Three different atoms in a one-dimensional trap

Atoms A, B and C of masses 1, 1 and 3 move on a continuous line, each in a harmonic trap with ħ = ω = 1. Pairs repel by gδ(x − x′), with g(AB) = 1, g(AC) = 3 and g(BC) = 2. E is the third level of even parity of the internal motion, without the centre of mass's ½.

Bounds are rounded outwards (lower ones down, upper ones up). Gaps come from the printed numbers.

In mass-scaled coordinates this is a plane oscillator, where a pair of reduced mass μ makes a δ line of strength γ = g√μ: 1√(1/2) = 0.70711 for AB, 3√(3/4) = 2.5981 for AC and 2√(3/4) = 1.7321 for BC. Each ordering fills a wedge of angle φ, with cos²φ = (1/2) × (3/4)/1² = 3/8 (52.24°) for BAC, cos²φ = (1/2) × (3/4)/1² = 3/8 (52.24°) for ABC and cos²φ = (3/4) × (3/4)/3² = 1/16 (75.52°) for ACB. Free levels are 1, 3, 3, 3, 5, 5, 5, 5, …, and hard cores on all three pairs give 1 + 180°/52.24° in ABC, so 3 ≤ E ≤ 4.446.

In the free states with (2, 0), (1, 1) and (0, 2) quanta along and across AB, √π V = 0.70711 × [[1, 0, 0], [0, 0, 0], [0, 0, 1/2]] + 2.5981 × [[43/128, 0.0428, 45/128], [0.0428, 45/64, 0.2995], [45/128, 0.2995, 59/128]] + 1.7321 × [[43/128, −0.0428, 45/128], [−0.0428, 45/64, −0.2995], [45/128, −0.2995, 59/128]] ≈ [[2.162, 0.037, 1.522], [0.037, 3.045, 0.259], [1.522, 0.259, 2.350]], with eigenvalues 0.721, 2.997 and 3.839, so first order estimates 3 + 2.997/√π = 4.691, beyond even the hard-core value.

Weinstein weakens each line by letting it act on only n Hermite modes. With G their free resolvent, each negative eigenvalue of 1/γ + G(ε) is a level lifted above ε. Take ε = 3.31 and the mode exp(−x²/2), which leaves 2.81 for the motion across. On one line G = Γ(−1.155)/2Γ(−0.655) = −0.79081. Between lines √π G = Σⱼ C(2j, j) 4⁻ʲ cos²ʲφ/(2j + 1 − ε):
AB and AC: −1/2.31 − (3/16)/0.31 + (27/512)/1.69 + (135/8192)/3.69 + 0.00541/5.69 + …, so the whole series gives G = −0.56464
AB and BC: −1/2.31 − (3/16)/0.31 + (27/512)/1.69 + (135/8192)/3.69 + 0.00541/5.69 + …, so G = −0.56464
AC and BC: −1/2.31 − (1/32)/0.31 + (3/2048)/1.69 + 7.63×10⁻⁵/3.69 + 4.17×10⁻⁶/5.69 + …, so G = −0.30061.
On AB, AC and BC, 1/γ + G = [[1.41421 − 0.79081, −0.56464, −0.56464], [−0.56464, 0.38490 − 0.79081, −0.30061], [−0.56464, −0.30061, 0.57735 − 0.79081]], with eigenvalues −1.01, −0.0034 and 1.02. Of four free levels under 3.31, two can stay, so E ≥ 3.31. At 3.36, [[0.760, −0.511, −0.511], [−0.511, −0.269, −0.288], [−0.511, −0.288, −0.077]] lifts one of four, too few.

Rayleigh–Ritz with polynomials in each wedge's polar coordinates gives upper bounds. Gaps are relative to the shift from 3, about 0.909.
n | trial functions | lower | upper | gap | time
1 | hard cores | 3.31 | 4.45 | 125% | 0.13 s
2 | 19 | 3.905 | 3.972 | 7.4% | 0.14 s
4 | 61 | 3.908996 | 3.909058 | 0.0068% | 0.18 s
8 | 127 | 3.9090477 | 3.9090506 | 0.00032% | 0.26 s
16 | 271 | 3.90905028 | 3.90905056 | 3.1×10⁻⁵% | 0.51 s
So 3.90905028 ≤ E ≤ 3.90905056. Eight modes give 3.908 without AB (whose trial ⟨V⟩ is 0.001), 3.466 without AC (whose trial ⟨V⟩ is 0.219) and 3.586 without BC (whose trial ⟨V⟩ is 0.196).

The same methods enclose the other low levels of this symmetry.
level | free | bounds (lower at n = 8) | all cores hard
lowest | 1 | [2.4447, 2.4462] | 1 + 180°/75.52° ≈ 3.383 in ACB
second | 3 | [3.267084, 3.267088] | 1 + 180°/52.24° ≈ 4.446 in BAC
fourth | 3 | [4.2858, 4.2897] | 3 + 180°/75.52° ≈ 5.383 in ACB
fifth | 5 | [5.238284, 5.238293] | 1 + 360°/75.52° ≈ 5.767 in ACB
sixth | 5 | [5.264196, 5.264197] | 3 + 180°/52.24° ≈ 6.446 in BAC

Scaling all couplings:
g(AB), g(AC), g(BC) | lower at n = 16 | upper
0.1, 0.3, 0.2 | 3.1588649 | 3.1588654
0.5, 1.5, 1 | 3.6118168 | 3.6118187
2, 6, 4 | 4.1547178 | 4.1547182
10, 30, 20 | 4.3892867 | 4.3892871